The 3dδ level of NeF¹⁸⁺ at R = 0.3 bohr

An electron in ℝ³ has H = −½Δ − 10/r_A − 9/r_B in atomic units, with A and B fixed 0.3 apart. In ξ = (r_A+r_B)/0.3 and η = (r_B−r_A)/0.3, 3dδ has axial angular momentum m = 2, no node in ξ and no node in η. We enclose the 3dδ eigenvalue E.

Bounds are rounded outwards (lower ones down, upper ones up). Gaps and percentages come from the printed numbers, unless stated otherwise.

At R = 0 the level is the 3d state of charge 19, at −361/18. At large R, 3dδ becomes A's n = 3 parabolic state with n₁ = 0, n₂ = 0, at −50/9. The united-atom series −361/18 + (1444/63)R² estimates −17.99, without proof.

With E = −(200/9)p², 2r_Ar_B(H−E) splits into
X = −∂(ξ²−1)∂ + 4/(ξ²−1) + p²(ξ²−1) − 5.7ξ on ξ > 1 and Y = −∂(1−η²)∂ + 4/(1−η²) + p²(1−η²) − 0.3η on |η| < 1.
Let α be X's lowest eigenvalue, and β Y's lowest. Both grow with p, and they cancel at the p of 3dδ. So any p and λ with α ≥ λ ≥ −β prove E ≥ −(200/9)p², and the reverse inequalities prove the reverse.

For a lower bound take p = 0.915 and λ = −6.7, and put ν = 5.7/2p = 190/61 and x = 1.83(ξ−1). Expand in Laguerre functions, f = x e^(−x/2) Σ cₖLₖ⁽²⁾(x), whose squared norms go as the binomials C(k+2,2). X is the diagonal 3.66(k+3/2) − ν(ν−1) − 5.7, plus D†D with D = x d/dx + x/2 − 129/61, minus 3.66/(x+3.66). D†D is a sum of squares that link neighbouring k. The last term is −1 plus more squares, since f²x/(x+3.66) is the minimum of (f−d)² + xd²/3.66 over a second series d with coefficients dₖ. Dropping the squares that reach k ≥ 2 can only lower X + 6.7. It leaves a diagonal tail ≥ 6.22 and this form, exact in the proof and rounded here:
−1.097c₀² + 7.689c₁² + (1.115c₀ + 3c₁)² + (c₀ − d₀)² + 3(c₁ − d₁)² + 0.8197(d₀ − d₁)².
Gaussian elimination, here and below on the exact form, gives the pivots 1.82 (d₀), 0.596 (c₀), 3.11 (d₁), 0.858 (c₁). Each negative one counts an eigenvalue under λ, and with no negative pivot, α ≥ −6.7.

On series Σ (2l+1)uₗPₗ⁽²⁾(η) of associated Legendre functions, Y − 6.7 has the form Σ C(l+2,4)[(2l+1)(l²+l−7)uₗ² + 0.3(l+3)(uₗ−uₗ₊₁)² + 0.837225(l+3)(l+4)(uₗ−uₗ₊₂)²/(2l+3)]. Dropping the squares that reach l ≥ 6 leaves a tail ≥ 35 and this symmetric 4×4 band matrix:
l | diagonal | to l+1 | to l+2 | pivot
2 | 0.08811 | −1.5 | −3.588 | 0.0881
3 | 205.0 | −9 | −19.54 | 179
4 | 1799 | −31.5 | – | 1626
5 | 8906 | – | – | 8903
With no negative pivot, β ≥ 6.7 and E ≥ −(200/9)(0.915)² ≥ −18.61.

For an upper bound keep every square, but set the coefficients with k ≥ 2 or l ≥ 6 to zero, which can only raise α and β. At p = 0.91, λ = −6.75 and ν = 285/91, X + 6.75 gives
−1.167c₀² + 7.420c₁² + (1.132c₀ + 3c₁)² + 3(0.1319c₁)² + (c₀ − d₀)² + 3(c₁ − d₁)² + 0.8242(d₀ − d₁)² + 3.297d₁²,
which is about −0.21 at (d₀, c₀, d₁, c₁) = (3, 5, 0, −1), so α < −6.75. Y − 6.75 gives Σ C(l+2,4)[(2l+1)(l²+l−7.05)uₗ² + 0.3(l+3)(uₗ−uₗ₊₁)² + 0.8281(l+3)(l+4)(uₗ−uₗ₊₂)²/(2l+3)], which is about −0.20 at (u₂, u₃, u₄, u₅) = (1, 0, 0, 0). So β < 6.75 and E < −18.40.

Keeping N Laguerre and L Legendre terms, and tuning p, gives these bounds on E. The spreads are the distances between the two bounds on α, and on β, at the true p.
N | L | α spread | β spread | lower | upper | gap/(−E) | time
0 | 0 | – | – | −22.9 | none | – | 6 ms
2 | 2 | 0.002 | 0.7 | −20.1 | −18.5 | 8.6% | 8 ms
2 | 4 | 0.002 | 5×10⁻⁵ | −18.5329 | −18.5292 | 0.020% | 7 ms
3 | 4 | 5×10⁻⁵ | 5×10⁻⁵ | −18.53057 | −18.53038 | 0.0010% | 8 ms
4 | 6 | 4×10⁻⁶ | 1×10⁻⁹ | −18.5304193 | −18.5304126 | 3.6×10⁻⁵% | 7 ms
5 | 6 | 4×10⁻⁷ | 1×10⁻⁹ | −18.53041548 | −18.53041471 | 4.2×10⁻⁶% | 8 ms
The first row, with no squares, solves 6p + 2.85/p − 8.1225/p² = 1. With long cuts but one whole group of squares omitted, the bound is −20.1 without p²(1−η²) (8.5% too low), −19.8 without D†D (6.9% too low), −19.48 without the differences of the dₖ (5.1% too low) and −19.10 without 0.3(1−η) (3.1% too low). The estimate −17.99 was 2.9% too high.

Uncertified, the eigenfunctions of X and Y for 3dδ have ⟨ξ⟩ = 3.261, ⟨ξ²⟩ = 12.05, ⟨η⟩ = 0.015 and ⟨η²⟩ = 0.146. So ⟨1/r_A⟩ = (20/3)(3.261 + 0.015)/(12.05 − 0.146) = 1.83, ⟨1/r_B⟩ = (20/3)(3.261 − 0.015)/(12.05 − 0.146) = 1.82. Their unrounded values give ⟨−½Δ⟩ = 16.2 and, by the virial theorem, dE/dR = 7.9.

Changing B's charge at R = 0.3, cuts that reach a gap of 0.01% before rounding give:
Z_B | p | N | L | E
0 | 0.50 | 2 | 4 | [−5.5556, −5.5555]
2.25 | 0.61 | 2 | 4 | [−8.1519, −8.1515]
4.5 | 0.71 | 2 | 4 | [−11.188, −11.187]
6.75 | 0.81 | 3 | 4 | [−14.650, −14.649]
9 | 0.91 | 3 | 3 | [−18.532, −18.530]